Temple and Schur bounds for Mn₄Ni as a four-armed star

Site 1 is Ni²⁺ (s = 1); sites 2, 3, 4, 5 are Mn²⁺ (s = 5/2). H = Σ J Sᵢ·Sⱼ over 4 bonds (model values, cm⁻¹):
J = 14 on 1–4
J = 12 on 1–2, 1–3, 1–5
Bound E(S), the lowest energy of total spin S, and find the ground state's spin.

Bounds are rounded outwards (lower ones down, upper ones up), and the squared elements w and the terms of Schur's sum are rounded up. Errors and differences come from the printed numbers.

With S(…) summing spins, H is H₀ = 12 S₁·S(2,3,4,5) plus V = 2 S₁·S₄. If S(2,5), S(2,4,5) and S(2,3,4,5) have spins a, b and c, H₀ has Kambe's levels ε = −6 c(c+1) + 6 S(S+1) − 12. Also 2 S₁·S₄ ≥ −2×1×(5/2 + 1) = −7.

By Weyl, a sector's nth level is at least its nth ε − 7; ρ is this bound for n = 2. Its first Kambe state has ⟨H⟩ = η ≥ E, where each bond of V adds J × projection factors × the dot product of the groups it joins. V's squared elements w to other states follow from 6j symbols, and only nonzero ones are listed. Temple gives E ≥ η − Σw/(ρ − η) if η < ρ. The Schur complement gives E ≥ L if L < ρ and Σ w/(ε − 7 − L) ≤ η − L.

S = 9, 10 multiplets: (a, b, c) = (5, 15/2, 10) at ε = −132, (4, 13/2, 9) at −12, (5, 13/2, 9) at −12, (5, 15/2, 9) at −12, …
  η = −132 + 2×(1/4)×(−11) = −137.5, and ρ = −19.
  To (5, 13/2, 9) at −12: w = 2²×63/38 < 6.632
  To (5, 15/2, 9) at −12: w = 2²×63/304 < 0.829
  Temple: E ≥ −137.5 − 7.461/118.5 ≥ −137.5630.
  Schur: L = −137.563 works, as 6.632/118.563 + 0.829/118.563 ≤ 0.05594 + 0.007 = 0.06294 ≤ 0.063.

S = 8, 19 multiplets: (a, b, c) = (4, 13/2, 9) at ε = −120, (5, 13/2, 9) at −120, (5, 15/2, 9) at −120, (3, 11/2, 8) at −12, …
  η = −120 + 2×(5/18)×(−10) = −1130/9, between −125.55556 and −125.55555. The lowest ε is degenerate, so Weyl's E ≥ −127 stands.

Diagonalization certifies −137.559633 ≤ E(9) ≤ −137.559632. Errors from that upper end, relative to η − E ≈ −137.5 + 137.559632 = 0.059632, with Schur and Ritz keeping the lowest Kambe states exactly:
  Weyl: ≥ −139 (2415%)
  Temple: ≥ −137.5630 (5.6%)
  1 state: ≥ −137.563 (5.6%), ≤ −137.5 (100%)
  4 states: ≥ −137.559634 (<0.01%), ≤ −137.559602 (0.050%)

For other spins Weyl gives E(7) ≥ −115 from (3, 11/2, 8), E(6) ≥ −103 from (2, 9/2, 7), E(5) ≥ −91 from (1, 7/2, 6), and no less for the rest. So S = 9 is lowest, by between −127 + 137.559632 = 10.559632 and −125.55555 + 137.559633 = 12.004083 cm⁻¹.